Closed-form bounds for a benzenoid C₃₄H₂₀ hydrocarbon of eight rings in the Hubbard model

The molecule is C₃₄H₂₀, with the SMILES c1ccc2cc3c(ccc4c5cc6ccccc6cc5c5cc6ccccc6cc5c34)cc2c1. Its 34 carbons, numbered in that order, have one π orbital each, and the 41 bonds are 1–2–…–31, 32–33–34, 1–34, 4–33, 6–31, 7–32, 10–31, 11–20, 13–18, 21–30 and 23–28. The Hamiltonian is H = −t Σ hᵢⱼ + U Σ nᵢ↑nᵢ↓, where hᵢⱼ = Σσ (c†ᵢσ cⱼσ + h.c.) hops along a bond. Here t = 1 and U = 4, so energies are in units of t.

We bracket E₀, the lowest energy of this finite lattice model with 34 π electrons, from the bond graph and its spectrum. Working figures are rounded, while bounds come from interval arithmetic.

Bounds are rounded outwards (lower ones down, upper ones up), and working figures to the nearest. Gaps and percentages come from the printed bounds.

The graph is bipartite, with the 17 atoms 1, 3, 5, 7, 9, 11, 13, 15, 17, 19, 21, 23, 25, 27, 29, 31 and 33 on one sublattice and 17 on the other, so by Lieb's theorem the ground state has spin 0. Its adjacency matrix A has no zero eigenvalues, and the eigenvalues are ±x, where y = x² solves y¹⁷ − 41y¹⁶ + 758y¹⁵ − … − 1521 = 0. So x = 2.6150, 2.3747, 2.2861, 2.1078, 1.8596, 1.6640, 1.5253, 1.3964, 1.2974, 1.2847, 1.1631, 1.1003, 1, 0.8271, 0.6118, 0.5208 and 0.3518. Dropping the repulsion gives E₀ ≥ −2Σx ≥ −47.972.

Langer and Mattis's bound splits H − 34 by spin, into two copies of Tσ + Σsᵢ(nᵢσ − ½), where Tσ is one spin's hopping and sᵢ = 2nᵢ,−σ − 1 = ±1 is conserved. With s the diagonal matrix of those signs, each is at least −½tr√(A² + 1 − (As + sA)). Changing sign on one sublattice reverses only the last term, so by concavity it can be dropped:
E₀ ≥ 34 − tr√(A² + 1) ≈ 34 − 2(2.7997 + 2.5767 + 2.4952 + 2.3330 + 2.1114 + 1.9414 + 1.8239 + 1.7175 + 1.6381 + 1.6280 + 1.5339 + 1.4868 + 1.4142 + 1.2977 + 1.1723 + 1.1275 + 1.0601) = −26.3148, and the certified bound is E₀ ≥ −26.315.

Counting closed walks avoids the eigenvalues. From tr A² = 82, Jensen's inequality gives E₀ ≥ 34 − 34√(41/17 + 1) ≥ −28.802. The graph has 41 bonds, 62 two-bond paths, 94 three-bond paths, 14 three-armed stars and eight 6-cycles, so tr A⁴ = 2×41 + 4×62 = 330 and tr A⁶ = 2×41 + 12×62 + 6×94 + 12×14 + 12×8 = 1654. The Gauss rule with these moments of y = x² has nodes at the roots of 562y² − 3647y + 3341, 1.104 and 5.385, with weights 23.614 and 10.386. It can only overestimate √(y + 1), whose fourth derivative is negative, so E₀ ≥ −26.497, which recovers 93% of the 2.487 that Jensen lost.

For upper bounds, let the two spins fill the negative levels of −A with opposite staggered potentials ±Δ. At Δ = 1.5, with ω = √(x² + Δ²), each eigenvalue ±x contributes −x²/ω to the hopping energy and Δ/ω to the total staggered moment.

x | eigenvalues | ω | x²/ω | Δ/ω
2.6150 | 2 | 3.0147 | 2.2683 | 0.4976
2.3747 | 2 | 2.8088 | 2.0077 | 0.5340
2.2861 | 2 | 2.7343 | 1.9114 | 0.5486
2.1078 | 2 | 2.5870 | 1.7174 | 0.5798
1.8596 | 2 | 2.3892 | 1.4474 | 0.6278
1.6640 | 2 | 2.2403 | 1.2359 | 0.6696
1.5253 | 2 | 2.1393 | 1.0875 | 0.7012
1.3964 | 2 | 2.0494 | 0.9515 | 0.7319
1.2974 | 2 | 1.9832 | 0.8488 | 0.7564
1.2847 | 2 | 1.9750 | 0.8357 | 0.7595
1.1631 | 2 | 1.8981 | 0.7127 | 0.7903
1.1003 | 2 | 1.8603 | 0.6508 | 0.8063
1.0000 | 2 | 1.8028 | 0.5547 | 0.8320
0.8271 | 2 | 1.7129 | 0.3994 | 0.8757
0.6118 | 2 | 1.6200 | 0.2310 | 0.9259
0.5208 | 2 | 1.5878 | 0.1708 | 0.9447
0.3518 | 2 | 1.5407 | 0.0803 | 0.9736

The hopping energy is −34.2226, and the moment per atom is m = 0.73852. Each atom's double occupancy is (1 − mᵢ²)/4, and uneven moments only lower the total, so this spin-density wave's repulsion is at most 34(1 − m²) ≈ 15.4560, and E₀ ≤ −18.766. A self-consistent unrestricted determinant reaches −18.825, with |n↑ − n↓| = 0.78 (32), 0.77 (3, 5, 8, 12, 14, 17, 19, 22, 24, 27, 29, 34), 0.76 (1, 2, 9, 15, 16, 25, 26), 0.68 (10, 11, 20, 21, 31) and 0.67 (4, 6, 7, 13, 18, 23, 28, 30, 33) on the atoms in brackets.

The free determinant Φ can also be mixed with Σ(nᵢ↑ − ½)(nᵢ↓ − ½)Φ. Φ's bond orders pᵢⱼ = (sign A)ᵢⱼ run from 0.421 on 20–21 to 0.751 on 8–9. Before rounding, they have Σp⁴ = 5.649 over all pairs and Σp³ = 8.778 over bonds. By Wick's theorem the new state has norm² v = (34 + 2×5.649)/16 = 2.831, and lies (47.972 + 2×8.778)/(4v) = 5.787 above Φ. This two-state mixture has about −13.972 + 2.8935 − √(2.8935² + 16v), and gives E₀ ≤ −18.404.

A product of singlets puts the six-electron ground state on the hexagons {1, 2, 3, 4, 33, 34}, {6, 7, 8, 9, 10, 31}, {11, 12, 13, 18, 19, 20} and {21, 22, 23, 28, 29, 30} (at most −3.6687 each) and the two-electron one on 14–15, 16–17, 24–25 and 26–27 (2 − √8 = −0.8284 each), and leaves one electron on each of atoms 5 and 32. The other 13 bonds average to zero, so E₀ ≤ −17.988.

With the unrestricted determinant, −26.315 ≤ E₀ ≤ −18.825, a gap of 40% of that state's binding energy from separate atoms. Redoing the closed-form constructions at other U, with Δ retuned (to 0, the free determinant, for U ≤ 2), gives:

U | E₀ ≥ | ≤ spin-density wave | ≤ two-state mixture | ≤ product of singlets | gap to the best of these
0.5 | −43.972 | −43.721 | −43.841 | −36.163 | 0.30%
1 | −40.447 | −39.471 | −39.925 | −32.650 | 1.3%
2 | −34.598 | −30.971 | −32.516 | −26.581 | 6.4%
8 | −17.148 | −10.004 | 9.154 | −10.080 | 70%
16 | −9.689 | −5.092 | 63.845 | −5.226 | 85%